Casimir inequalities for the spin-½ Heisenberg comb on a J₁–J₂ backbone

Each cell n ∈ ℤ has spins aₙ and bₙ of length ½ (ħ = 1), and

H = Σₙ [2 (aₙ·aₙ₊₁ + aₙ·bₙ) − 3 aₙ·aₙ₊₂].

Bound the ground-state energy per cell, e, in exact rationals by adding angular momenta.

Bounds and percentage ranges are rounded outwards (lower ends down, upper ends up). The gap and percentages come from the printed bounds.

Averaged over n, let x = ⟨aₙ·aₙ₊₁⟩, y = ⟨aₙ·bₙ⟩ and z = ⟨aₙ·aₙ₊₂⟩, so that e = 2x + 2y − 3z. A block here is two groups of spins, with one coupling inside each and one between them. The pairs in a group of total length A add up to [A(A + 1) − Σs(s + 1)]/2, and groups of lengths A ≥ B have a scalar product in [−B(A + 1), AB]. A block's lowest level is a linear inequality on the means, and a linear program combines these.

Single bonds give x ≥ −3/4, y ≥ −3/4 and z ≤ 1/4, so e ≥ −3/2 − 3/2 − 3/4 = −15/4 = −3.75.

Blocks of three spins:
- a₁·(b₁ + a₂) ≥ −½×(1 + 1), so x + y ≥ −1 (the last optimum had −3/2).
Then e = 2(x + y) − 3z ≥ −2 − 3/4 = −11/4 = −2.75. An optimal point is x = −1/2, y = −1/2, z = 1/4. Such blocks of four, five or six gain nothing in x, y and z alone.

All two-group blocks of up to six among nine consecutive spins (ordered a₁, b₁, a₂, …), with 13 unknowns, stay at −11/4.

From above, take products of blocks in which two groups at full length are coupled to their least total spin. The projection theorem gives the moments, and a bond between blocks has their product. Periods of 1, 2, 3 and 4 cells were searched.
- Single spins, repeated every two cells: point a₁, b₂ up and b₁, a₂ down. Then x = −1/4, y = −1/4 and z = 1/4, so e ≤ −7/4 = −1.75.
- Pairs: nothing lower was found.
- Up to five spins: nothing lower was found.

Numerically, weighted clusters of 13 spins certify e ≥ −2.234 (3 s for the best cluster tried), and a matrix-product state of bond dimension 32 certifies e ≤ −2.168 (1 s). The gap between the rational bounds −11/4 and −7/4 is 1.00, about 46% of |e| ≈ 2.168. By the numerical bounds, the rational lower bound's own error is 51 to 59% of that gap.

The matrix-product state has x = −0.310, y = −0.474 and z = 0.200 (uncertified). Its excess over −11/4 is the sum of each inequality's slack times its multiplier:

inequality | slack | multiplier | product
x + y ≥ −1 | 0.216 | 2 | 0.432
z ≤ 1/4 | 0.050 | 3 | 0.150

These products, from the rounded means, add up to 0.582.